Casimir bounds for Mn₈ as a triakis tetrahedron

Sites 1, 3, 5, 8 are Mn³⁺ (s = 2); sites 2, 4, 6, 7 are Mn²⁺ (s = 5/2). H = Σ J Sᵢ·Sⱼ over 18 bonds (model values, cm⁻¹):
J = 4 on the path 1–2–…–8, 1–4, 1–7, 2–4, 2–6, 2–7, 2–8, 3–6, 4–6, 4–7, 5–7, 6–8
Bound E₀, the lowest of its 810,000 energies, by splitting H into solvable pieces.

Bounds are rounded outwards (lower ones down, upper ones up). Gaps, the slack and its shares come from the printed numbers.

If H is a sum of pieces, E₀ is at least the sum of their lowest eigenvalues. S(A) sums the spins on the sites A, so S(A)² = Σ s(s+1) + 2Σ Sᵢ·Sⱼ. Two such spins of sizes a and b, coupled to c (written a ⊗ b → c), have S(A)·S(B) = [c(c+1) − a(a+1) − b(b+1)]/2. Images are under the 24 symmetries generated by (3 8)(4 7), (2 4)(5 8) and (1 3)(6 7).

Minimizing each bond, E₀ ≥ −12×4×2×(5/2 + 1) − 6×4×(5/2)×(5/2 + 1) = −546. That would need S₂·S(1,3,4,6,7,8) = −3×7 − 3×8.75 = −47.25, below its minimum −36.25.

A star is a site with some of its neighbours. A linear program shares the couplings among stars:
  2 S₂·S(1,3,4,6,7,8) ≥ −2×(5/2)×(27/2 + 1) = −72.5; likewise S₄·S(1,2,3,5,6,7), S₆·S(2,3,4,5,7,8) and S₇·S(1,2,4,5,6,8)
  2 S₁·S(2,4,7) ≥ −2×2×(15/2 + 1) = −34; likewise S₃·S(2,4,6), S₅·S(4,6,7) and S₈·S(2,6,7)
Pairs in several pieces get their full J: 2×2 = 4 on 1–2, 2–4 (and pairs equivalent by symmetry). So E₀ ≥ −4×72.5 − 4×34 = −426. No weights do better: ⟨Sᵢ·Sⱼ⟩ = −17/3 on 1–2, 1–4, 1–7, 2–3, 2–8, 3–4, 3–6, 4–5, 5–6, 5–7, 6–8, 7–8; −77/12 on 2–4, 2–6, 2–7, 4–6, 4–7, 6–7 obeys all such inequalities at this energy. But it makes S(2,4,6,7)² = 35 + 2×(−6×77/12) = −42, below its minimum 0.

Adding triangles and tetrahedra:
  2 S₁·S(2,4,7) ≥ −2×2×(15/2 + 1) = −34; likewise S₃·S(2,4,6), S₅·S(4,6,7) and S₈·S(2,6,7)
  S(1,2,4,7)² ≥ (1/2)×(3/2) = 0.75; likewise S(2,3,4,6)², S(2,6,7,8)² and S(4,5,6,7)²
Pairs in several pieces get their full J: 2×2 = 4 on 1–2, 2–4 (and pairs equivalent by symmetry). Subtract the squares' s(s+1) terms, 4×6 + 12×8.75 = 129. So E₀ ≥ −4×34 + 4×0.75 − 129 = −262. Bicliques such as S(2,4)·S(1,3,6,7) gain nothing.

S(A)², S(B)² and S(A)·S(B) commute, so mixed pieces are solvable too, bonded or not:
  4 S₁·S(2,4,7) + S(2,4,7)² is least at 2 ⊗ 7/2 → 3/2: 4×(−9) + 15.75 = −20.25 [4 images]
Pairs in several pieces get their full J: 2×2 = 4 on 2–4 (and pairs equivalent by symmetry). Subtract the squares' s(s+1) terms, 12×8.75 = 105. So E₀ ≥ −4×20.25 − 105 = −186.

Any state's mean energy bounds E₀ from above. A collinear state with 2, 3, 5, 7 down frustrates 1–4, 2–3, 2–7, 4–6, 5–7, 6–8 and gives −4×25 − 8×20 + 4×20 + 2×25 = −130. In a coupled state Sᵢ acts as gᵢS(A) (projection theorem), with g = 1 at first. Joining A to B adds the energy K times the product S(A)·S(B), where K = Σ J gᵢgⱼ over the bonds between them:
  Align S(1,3) to 4: g = 1/2.
  Align S(2,4) to 5: g = 1/2, inner bonds 4×6.25 = 25.
  Align S(5,8) to 4: g = 1/2.
  Align S(6,7) to 5: g = 1/2, inner bonds 4×6.25 = 25.
  S(5,8) with S(6,7), 4 ⊗ 5 → 1: product (2 − 20 − 30)/2 = −24, K = 4×4×(1/2)×(1/2) = 4, energy −96; g scales by (20 − 24)/2 = −2 and 3.
  S(2,4) with S(5,6,7,8), 5 ⊗ 1 → 4: product (20 − 30 − 2)/2 = −6, K = 4×4×(1/2)×(3/2) + 2×4×(−1)×(1/2) = 8, energy −48; g scales by (30 − 6)/20 = 6/5 and −1/5.
  S(1,3) with S(2,4…8), 4 ⊗ 4 → 0: product (0 − 20 − 20)/2 = −20, K = 4×4×(1/2)×(3/5) + 2×4×(−3/10)×(1/2) = 3.6, energy −72.
So E₀ ≤ 2×25 − 96 − 48 − 72 = −166, with S = 0.

method | certified E₀ | relative gap to −172.60
18 bonds | ≥ −546.00 | 216%
+ 244 stars | ≥ −426.00 | 147%
+ 21 triangles and tetrahedra | ≥ −262.00 | 52%
+ 67 bicliques | ≥ −262.00 | 52%
4 pieces as above | ≥ −186.00 | 7.8%
best mixed pieces found (0.1 s) | ≥ −185.30 | 7.4%
SDP, ⟨O†O⟩ ≥ 0 for O linear in the spins (4 moments, <0.1 s) | ≥ −201.01 | 16%
SDP, O quadratic (36 moments, 0.1 s) | ≥ −176.43 | 2.2%
collinear | ≤ −130.00 | 25%
coupled | ≤ −166.00 | 3.8%
matrix-product state (80 multiplets kept, S = 2, 3 s) | ≤ −172.60 | 0

Uncertified ⟨Sᵢ·Sⱼ⟩, averaged over images, in the matrix-product state (coupled state in brackets): −3.26 (−3.00) on 1–2, −0.67 (−0.92) on 2–4. The last split's slack, −172.6 + 186 = 13.4, divides among its pieces by how far their means in that state (from unrounded correlations) exceed their minima:
piece | mean | minimum | share with images
4 S₁·S(2,4,7) + S(2,4,7)² | −16.9 | −20.25 | 100%